Hydrogen in a spherical cavity with a metal wall: local-energy bounds

In atomic units, H = −½∇² − 1/r + 2/3 − 0.75/(2.25 − r²) acts in the 3D continuum region r < 1.5, with ψ = 0 at r = 1.5. The last two terms are the potentials of the charge that the nucleus and the electron induce on the grounded wall. Bound E, the lowest level with ℓ = 0, from both sides. Levels are counted within that sector.

Bounds are rounded outwards (lower ones down, upper ones up). Gaps come from the printed numbers.

Put r = 1.5x and write the radial function as f(x). On 0 < x < 1,
  Hf = [−(2x − 2x³)f″ − (4 − 4x²)f′ − (6 − 3x − 6x² + 6x³)f]/(9x − 9x³).
The boundary condition is f(1) = 0. If f > 0 inside, E lies between the extremes of the local energy e = Hf/f (Barta). For e to stay finite, f needs f′(0) = −(3/2)f(0) (the cusp) and f″(1) = −(5/4)f′(1).

Degree 3 allows:
  f = (1 − x)(14 − 7x + x²) = 14 − 21x + 8x² − x³,
  f′ = −21 + 16x − 3x²,
  f″ = 16 − 6x,
  (9x − 9x³)·Hf = 72x − 87x² − 84x³ + 147x⁴ − 54x⁵ + 6x⁶,
  e = (24 + 19x − 14x² + 2x³)/(42 + 21x − 18x² + 3x³).
Expand both polynomials in x^j(1 − x)^(3 − j):
j | numerator | denominator | ratio
0 | 24 | 42 | 0.5714
1 | 91 | 147 | 0.6190
2 | 96 | 150 | 0.6400
3 | 31 | 48 | 0.6458
The denominators are positive, so f has no other zero and e is a weighted mean of the ratios. Rows 0 and 3, rounded outwards, prove 0.5714 ≤ E ≤ 0.6459.

Degree 7 does better:
  f = (1 − x)(918 − 459x + 32x² + 56x³ − 40x⁴ + 16x⁵ − 3x⁶) = 918 − 1377x + 491x² + 24x³ − 96x⁴ + 56x⁵ − 19x⁶ + 3x⁷,
  f′ = −1377 + 982x + 72x² − 384x³ + 280x⁴ − 114x⁵ + 21x⁶,
  f″ = 982 + 144x − 1152x² + 1120x³ − 570x⁴ + 126x⁵,
  (9x − 9x³)·Hf = 5124x − 7653x² − 2709x³ + 9072x⁴ − 5670x⁵ + 2586x⁶ − 759x⁷ − 105x⁸ + 132x⁹ − 18x¹⁰,
  e = (1708 + 865x − 881x² + 397x³ − 215x⁴ + 35x⁵ + 32x⁶ − 6x⁷)/(2754 + 1377x − 1281x² + 264x³ + 48x⁴ − 72x⁵ + 39x⁶ − 9x⁷).
Expand both polynomials in x^j(1 − x)^(7 − j):
j | numerator | denominator | ratio
0 | 1708 | 2754 | 0.620189
1 | 12821 | 20655 | 0.620721
2 | 40177 | 64815 | 0.619872
3 | 68747 | 110904 | 0.619878
4 | 69643 | 112224 | 0.620571
5 | 41805 | 67335 | 0.620851
6 | 13786 | 22230 | 0.620153
7 | 1935 | 3120 | 0.620192
Rows 2 and 5, rounded outwards, prove 0.619871 ≤ E ≤ 0.620851. Subdivision sharpens that to 0.620188 ≤ E ≤ 0.620444, with e least at x = 0.

The next level in the sector is Δ ≈ 6.06 higher. Polynomials fitted to flatten e about a numerical solution's energy, checked exactly, give:
degree | lower | upper | gap/Δ | seconds
5 | 0.6171 | 0.6228 | 9.4e-4 | 0.007
7 | 0.62021 | 0.62038 | 2.8e-5 | 0.01
9 | 0.6202948 | 0.6202994 | 7.6e-7 | 0.01

At E ≈ 0.6203 the eigenfunction's series begins 1 − 1.5x + 0.535x² + 0.0277x³ − 0.114x⁴ + 0.0852x⁵, and f/918 begins 1 − 1.5x + 0.535x² + 0.0261x³ − 0.105x⁴ + 0.0610x⁵. The printed f of degree 7 has ⟨r⟩ ≈ 0.6896, against 0.6896 for the eigenfunction (both uncertified). Its bounds are 4.2e-5 Δ apart, while its mean energy agrees with E to 1e-8 Δ.

Local-energy bounds on the lowest level at four values of ℓ:
ℓ | lower | upper
0 | 0.6202 | 0.6203
1 | 3.2989 | 3.2990
2 | 6.2634 | 6.2635
3 | 9.7373 | 9.7374
So E lies below every level of ℓ = 1, 2 and 3.